Stability against breakup of charges (+2, −1, −2, −2, +3) of masses (3, 3, 3, 3, 1) in a plane

Five point charges move in a continuous plane, with H = Σ pᵢ²/2mᵢ + Σᵢ<ⱼ qᵢqⱼ/rᵢⱼ and ħ = 1. Particles 1 to 5 have charges +2, −1, −2, −2, +3 and masses 3, 3, 3, 3, 1. E is the bottom of the spectrum, at zero total momentum, with identical particles symmetric in space. Labels such as 12 name groups of particles. Is there a bound state, and by how much?

All bounds are rounded outwards (lower ones down, upper ones up), with T rounded up. Percentages come from the printed numbers and, except the first trial function's, are rounded down.

By the HVZ theorem the continuum starts at the lowest breakup into two fragments. A trial energy proves binding only against lower bounds on those. A fragment with no attraction counts as 0, and a pair with attraction −g/r and ν = 1/mᵢ + 1/mⱼ has −2g²/ν. Triples are bounded below by a verified local energy (Barta) or by their pairs, and quadruples by a splitting into triples. Upper bounds come from Gaussians or from their own breakups. Rounded outwards:
12: g = 2, ν = 2/3, energy −12
13, 14: g = 4, ν = 2/3, energy −48
25: g = 3, ν = 4/3, energy −13.5
35, 45: g = 6, ν = 4/3, energy −54
123, 124: [−48.149, −48.000], not shown to be below its pair 13
125: [−13.540, −13.500], not shown to be below its pair 25
134: [−54.260, −53.835], at least 12% below its pair 13
135, 145: [−54.177, −54.000], not shown to be below its pair 35
235, 245: [−58.255, −57.928], at least 7.2% below its pair 35
345: [−76.751, −76.217], at least 41% below its pair 35
1234: [−56.404, −53.835]
1235, 1245: [−80.069, −66.000]
1345: [−133.765, −112.377]
2345: [−78.427, −76.217]

The breakups, up to symmetry, are:
fragments | their charges | energy
1345 + 2 | +1, −1 | [−133.765, −112.377]
235 + 14 | 0, 0 | [−106.255, −105.928]
123 + 45 | −1, +1 | [−102.149, −102.000]
345 + 12 | −1, +1 | [−88.751, −88.217]
2345 + 1 | −2, +2 | [−78.427, −76.217]
134 + 25 | −2, +2 | [−67.760, −67.335]
1235 + 4 | +2, −2 | [−80.069, −66.000]
135 + 24 | +3, −3 | [−54.177, −54.000]
1234 + 5 | −3, +3 | [−56.404, −53.835]
125 + 34 | +4, −4 | [−13.540, −13.500]
234 + 15 | −5, +5 | 0
The lowest is 1345 + 2. If the lowest breakup has oppositely charged fragments, their 1/r tail binds them. So it's enough to get below the breakups whose fragments aren't oppositely charged, which lie at or above −106.255 (235 + 14). The fragments 1345 + 2 already do, so the system is bound whatever a trial function gives.

A first trial function is exp(−Σ aᵢⱼrᵢⱼ²), with a₁₂ = 2.5, a₁₃ = a₁₄ = 25, a₂₅ = 0.79, a₃₅ = a₄₅ = 13 and the rest zero. Its kinetic energy is Σaν ≈ (2.5 × 2/3 + 2 × 25 × 2/3 + 0.79 × 4/3 + 2 × 13 × 4/3) ≈ 70.7. Each ⟨1/r⟩ is √(2π/Ω), where Ω is the pair's resistance in a network of conductances aᵢⱼ: Ω₁₂ = 0.3072, Ω₁₃ = Ω₁₄ = 0.03293, Ω₁₅ = 0.05648, Ω₂₃ = Ω₂₄ = 0.3309, Ω₂₅ = 0.3366, Ω₃₄ = 0.05263, Ω₃₅ = Ω₄₅ = 0.05076. The potential energy is −2 × 4.523 − 8 × 13.81 + 6 × 10.55 + 4 × 4.358 − 3 × 4.320 + 4 × 10.93 − 12 × 11.13 ≈ −141.6. The total, about −70.9, is 47% short of −133.765.

Sums of such Gaussians, symmetrized and with every aᵢⱼ locally optimized as a random search adds terms, under a growing cap on their widths, give in ball arithmetic the upper bounds U. Margins are relative, and rounded down.
Gaussians | U | margin below −133.765 | below −112.377 (no proof) | seconds
1 | −84.7 | −36.7% | −24.7% | 0.03
4 | −106.4 | −20.5% | −5.32% | 0.2
12 | −114.3 | −14.6% | 1.71% | 0.7
35 | −116.960 | −12.6% | 4.07% | 2.4
100 | −117.657 | −12.1% | 4.69% | 6.1
300 | −117.785 | −12.0% | 4.81% | 29

The system is bound, as argued above. But U doesn't get below −133.765, so no least binding energy is proved. A separate splitting of H into triples gives E ≥ −155.63, so the binding energy is at most 43.3.

In the last trial state (⟨1/r⟩ is rounded so as to raise the energy, and ⟨r⟩ is uncertified):
pairs | qᵢqⱼ | ⟨1/r⟩ | ⟨r⟩ | ⟨r⟩ of the pair alone
12 | −2 | 7.9122 | 0.236 | 0.167
13, 14 | −4 | 17.328 | 0.123 | 0.0833
15 | +6 | 8.7587 | 0.175 | –
23, 24 | +2 | 6.5656 | 0.245 | –
25 | −3 | 7.7024 | 0.242 | 0.222
34 | +4 | 9.6893 | 0.158 | –
35, 45 | −6 | 14.631 | 0.138 | 0.111
Its potential energy is thus V ≤ −235.55, and its kinetic energy is found to be T ≤ 73.699/m₁ + 10.974/m₂ + 62.734/m₃ + 62.734/m₄ + 47.739/m₅. For other masses the same state, best dilated, gives E ≤ −V²/(4T). That proves binding if it's below each breakup whose fragments don't have opposite charges, since a 1/r tail binds any that do. For a fragment of three or more, lighter particles keep the lower bound, and ones f times as heavy at worst multiply it by f. For example:
change | T | E ≤ | those breakups ≥ | verdict
m₁ × 0.8 | 123.93 | −111.92 | −100.93 (13 + 245) | bound
m₁ × 1.25 | 112.88 | −122.88 | −111.59 (13 + 245) | bound
m₂ × 0.8 | 118.71 | −116.84 | −106.26 (13 + 245) | bound
m₂ × 1.25 | 117.06 | −118.49 | −120.82 (13 + 245) | undecided
m₃ × 0.8 | 123.02 | −112.75 | −106.26 (14 + 235) | bound
m₃ × 1.25 | 113.61 | −122.09 | −120.82 (14 + 235) | bound
m₅ × 0.8 | 129.73 | −106.92 | −106.26 (13 + 245) | bound
m₅ × 1.25 | 108.24 | −128.14 | −120.82 (13 + 245) | bound
m₃ and m₄ × 0.8 | 128.25 | −108.15 | −100.93 (13 + 245) | bound
m₃ and m₄ × 1.25 | 109.43 | −126.75 | −126.16 (13 + 245) | bound